Ground state of a quantum graph with one independent loop and eight Dirichlet ends

The wires are AB, BC, BD, CE, EF, EH, FG, GI, HJ, IJ, CO, DO, DO, FO, GO, HO, IO, JO of length 1. On each, the Hamiltonian is −d²/dx². At an end marked O, ψ = 0. At the vertices A to J, ψ is continuous and its outgoing slopes add up to zero. Bound the lowest level λ₁.

Bounds are rounded outwards (lower ones down, upper ones up), and the tabulated energies are rounded up. Gaps come from the printed bounds.

The total length is 18, and cutting AB would isolate a part from O, so rearrangement onto an interval with one free end gives λ₁ ≥ π²/1296 ≥ 0.00761.

The torsion function w solves −w″ = 1. Its vertex values, named after the vertices, obey Σ(own − neighbour's)/ℓ = Σℓ/2, summed over a vertex's wires, of lengths ℓ:

2A − 2B = 1
−2A + 6B − 2C − 2D = 3
−2B + 6C − 2E = 3
−2B + 6D = 3
−2C + 6E − 2F − 2H = 3
−2E + 6F − 2G = 3
−2F + 6G − 2I = 3
−2E + 6H − 2J = 3
−2G + 6I − 2J = 3
−2H − 2I + 6J = 3

So (A, B, C, D, E, F, G, H, I, J) = (176, 150, 120, 76, 132, 99, 87, 99, 84, 87)/52.

wire | ℓ | w, with x from the first end | maximum | ∫w | ∫w²
AB | 1 | 44/13 − x²/2 | 44/13 at A | 3.2179 | 10.377
BC | 1 | 75/26 − x/13 − x²/2 | 75/26 at B | 2.6795 | 7.209
BD | 1 | 75/26 − 12x/13 − x²/2 | 75/26 at B | 88/39 | 5.262
CE | 1 | 30/13 + 19x/26 − x²/2 | 2.575 at x = 19/26 | 2.5064 | 6.288
EF | 1 | 33/13 − 7x/52 − x²/2 | 33/13 at E | 2.3045 | 5.346
EH | 1 | 33/13 − 7x/52 − x²/2 | 33/13 at E | 2.3045 | 5.346
FG | 1 | 99/52 + 7x/26 − x²/2 | 1.940 at x = 7/26 | 73/39 | 3.509
GI | 1 | 87/52 + 23x/52 − x²/2 | 1.771 at x = 23/52 | 1.7276 | 2.986
HJ | 1 | 99/52 + 7x/26 − x²/2 | 1.940 at x = 7/26 | 73/39 | 3.509
IJ | 1 | 21/13 + 29x/52 − x²/2 | 1.771 at x = 29/52 | 1.7276 | 2.986
CO | 1 | 30/13 − 47x/26 − x²/2 | 30/13 at C | 1.2372 | 1.976
DO | 1 | 19/13 − 25x/26 − x²/2 | 19/13 at D | 0.8141 | 0.842
DO | 1 | 19/13 − 25x/26 − x²/2 | 19/13 at D | 0.8141 | 0.842
FO | 1 | 99/52 − 73x/52 − x²/2 | 1.904 at F | 1.0353 | 1.375
GO | 1 | 87/52 − 61x/52 − x²/2 | 1.673 at G | 0.9199 | 1.081
HO | 1 | 99/52 − 73x/52 − x²/2 | 1.904 at H | 1.0353 | 1.375
IO | 1 | 21/13 − 29x/26 − x²/2 | 21/13 at I | 0.8910 | 1.013
JO | 1 | 87/52 − 61x/52 − x²/2 | 1.673 at J | 0.9199 | 1.081

For a positive function, the least value of −w″/w is a lower bound (Barta), so λ₁ ≥ 1/max w ≥ 0.2954. As a trial state, w gives λ₁ ≤ ∫w/∫w² ≈ 30.135/62.403, at most 0.4830.

Grounding one more vertex (ψ = 0 there) gives a lowest level of at most λ₂. The new torsion function peaks at 2.276 for A, 2.045 for B, 2 for C, 2.476 for D, 11/4 for E, 3.164 for F, 3.299 for G, 3.164 for H, 3.330 for I and 3.299 for J. With C grounded it has A = 2, B = 3/2, D = 1, E = 3/2, F = 3/2, G = 3/2, H = 3/2, I = 3/2, J = 3/2 and peaks at A, so Barta gives λ₂ ≥ 0.500.

With more digits, the energy of w is 30.13462/62.40296 ≈ 0.482904, and its variance is 18/62.40296 − 0.482904² ≈ 0.05525. Temple's bound is 0.482904 − 0.05525/(0.5 − 0.482904), which leaves nothing. Each further step solves −v″ = w and replaces w by v. The table gives its energy and variance, and Temple's bound both with λ₂ ≥ 0.5 and with λ₂ ≥ 0.707, which an exact count of levels proves.

step | upper | variance | lower, with 0.5 | with 0.707 | smaller gap/upper | time so far
1 | 0.4830 | 0.05525 | no bound | 0.2363 | 51% | <1 ms
2 | 0.45668 | 0.00375 | 0.3701 | 0.4416 | 3.3% | 3 ms
3 | 0.4490 | 0.001321 | 0.4230 | 0.4438 | 1.2% | 5 ms
4 | 0.44596 | 0.00052 | 0.4363 | 0.4439 | 0.46% | 8 ms

With the bound on λ₂ at 1.59 times the last energy, this converges slowly. On a wire of length ℓ, a solution of energy k² is fixed by its end values, which allows an exact count. The number of levels below k² is Σ⌊kℓ/π⌋ plus the number of negative Gaussian pivots of the vertex matrix with diagonal Σ cot kℓ and off-diagonals −1/sin kℓ.

Here every kℓ is below π, so only the pivots count.

k | pivots, A to J | count
0.6663 | 1.27, 1.76, 2.33, 1.37, 1.91, 2.44, 2.74, 1.37, 2.65, 0.0045 | 0
0.6664 | 1.27, 1.76, 2.33, 1.37, 1.91, 2.44, 2.74, 1.37, 2.65, −0.013 | 1

The count alone gives 0.44395 ≤ λ₁ ≤ 0.44409.